Exactly solvable pieces for the mixed-spin (5/2, 1) Heisenberg model on the doubly decorated face-centred cubic lattice, J = (1/4, 1)

Spins 5/2 (A sites) and 1 (B sites) sit on the infinite face-centred cubic lattice with two extra sites in a row on every bond. Its 3D cell has 13 sites (A, B1 to B12), and B11(−1,0,−1) is B11 shifted by (−1,0,−1) cells. Each cell's 18 bonds form two symmetry classes:
class 1, J₁ = 1/4: A–B1, A–B2, A–B3, A–B4, A–B5, A–B6, A–B7, A–B8, A–B9, A–B10, A–B11(−1,0,−1), A–B12 (making twelve-arm stars)
class 2, J₂ = 1: B1–B2(0,1,1), B3–B11, B4–B8(1,−1,0), B5–B12(0,0,1), B6–B7(0,−1,0), B9–B10(−1,0,0) (making dimers)
H = Σ J Sᵢ·Sⱼ counts each bond once, with ħ = 1. Bound the ground-state energy per site, e.

Decimal bounds are rounded outwards (lower ones down, upper ones up). Gaps and percentages come from the printed numbers.

Let cₖ be the mean of ⟨S·S⟩ over class k. The classes have 12/13 and 6/13 bonds per site, so e = (3/13)c₁ + (6/13)c₂. An operator inequality on a small piece, averaged over its symmetry copies, constrains c₁ and c₂ in any state. Minimizing e under such constraints gives a lower bound. A piece's sites are numbered as listed, and a sum of spins shares its letter with its quantum number.

Single bonds allow −7/2 ≤ c₁ ≤ 5/2 for spins 1 and 5/2 and −2 ≤ c₂ ≤ 1 for spins 1 and 1, so e ≥ −45/26, with the optimum c = (−7/2, −2).

Stars.
(a) On the two-arm star {B1, B2(0,1,1), A}, K = S₂+S₃ and T = S₁+K give S₁·K = (1/2)T(T+1) − (1/2)K(K+1) − 1, with minimum −9/2 at (K, T) = (7/2, 5/2) (next −7/2 at (5/2, 3/2), then −5/2 at (3/2, 1/2)). Its bonds 1–3 (class 1) and 1–2 (class 2) give c₁ + c₂ ≥ −9/2, which the last optimum's −11/2 violates.
By c₂ ≥ −2 and (a), e = (3/13)c₂ + (3/13)(c₁ + c₂) ≥ −6/13 − 27/26 = −3/2, now at c = (−5/2, −2).

Trial states give upper bounds.
Point the spins in a plane, with A at 0°, B1 at 145°, B2 at 220°, B3 at 215°, B4 at 185°, B5 at 180°, B6 at 145°, B7 at 210°, B8 at 180°, B9 at 215°, B10 at 145°, B11 at 55°, B12 at 180°, and turn them by 90°, 265° and 180° per cell along the three axes. Then c₁ = (5/24)cos 140° + (5/4)cos 145° + (5/24)cos 150° + (5/24)cos 175° + (5/8)cos 180° and c₂ = (2/3)cos 160° + (1/3)cos 180°, so e ≤ −0.9498.
Put B2, B3, B4, B5, B6, B7, B8, B10 and B12 down and A, B1, B9 and B11 up, reversing with each step along the second or third axis. Then 10 of 12 and 6 of 6 bonds are antiparallel, so c = (−5/3, −1) and e ≤ −11/13 < −0.8461.
On each antiparallel bond of class 2, with i up and j down, now apply exp(−2iθ SˣᵢSʸⱼ), and write s = sin θ, u = cos θ. These gates commute, and a partner of spin S shortens a site's mean spin by u^(2S). Summing 2S over a site's partners gives m = 0 (A) and 2 (B1, B2, B3, B4, B5, B6, B7, B8, B9, B10, B11, B12). With g = uᵐ⁻¹, a gated bond's ⟨S·S⟩ is multiplied by gᵢgⱼ + s(gᵢ + gⱼ), and any other's by u^(2S) for each partner that its ends don't share:
  c₁ = −(5/3)u²
  c₂ = −u² − 2su
At s = 0.4, c ≈ (−1.4, −1.5732) and e ≤ −1.0491.
Or isolate the bonds {B1, B2(0,1,1)}, {B3, B11}, {B4, B8(1,−1,0)}, {B5, B12(0,0,1)}, {B6, B7(0,−1,0)} and {B9, B10(−1,0,0)}, repeated in every cell, and leave the other spin unpolarized. Rotation-averaged ground states make all other bonds vanish. So e ≤ (−6 × 2)/13 = −12/13 < −0.9230.

Each row keeps the pieces above it, except in the last column. Gaps run from the exact fractions above to the −1.0491 of the gated state, relative to its magnitude.
pieces added | inequalities kept for these pieces (the strongest for each left side) | e ≥ | gap | e ≥ from these and single bonds
single bonds | 4 | −1.7308 | 65% | −1.7308
stars | 2 | −1.5000 | 43% | −1.5000
Of the inequalities kept in all rows together, one isn't printed above, as no bound in the table needs it.

So −1.5000 ≤ e ≤ −1.0491. The gated state leaves slack 0.4268 in c₂ ≥ −2 and 1.5268 in (a). Multiplied by 3/13 and 3/13, that is 22% and 78% of the gap of 0.4509. With e ≤ −1.0491, the inequalities above force c₁ ≤ −0.546; c₂ ≤ −0.523.

Varying J₁ alone also uses:
  12c₁ ≥ −65/2, from equal weights on the twelve-arm star {A, B1, B2, B3, B4, B5, B6, B7, B8, B9, B10, B12, B11(−1,0,−1)}
The bound is then a broken line:
J₁ | optimal c | e ≥
0 to 1/2 | (−5/2, −2) | −12/13 − (30/13)J₁
1/2 to 2 | (−65/24, −43/24) | −43/52 − (5/2)J₁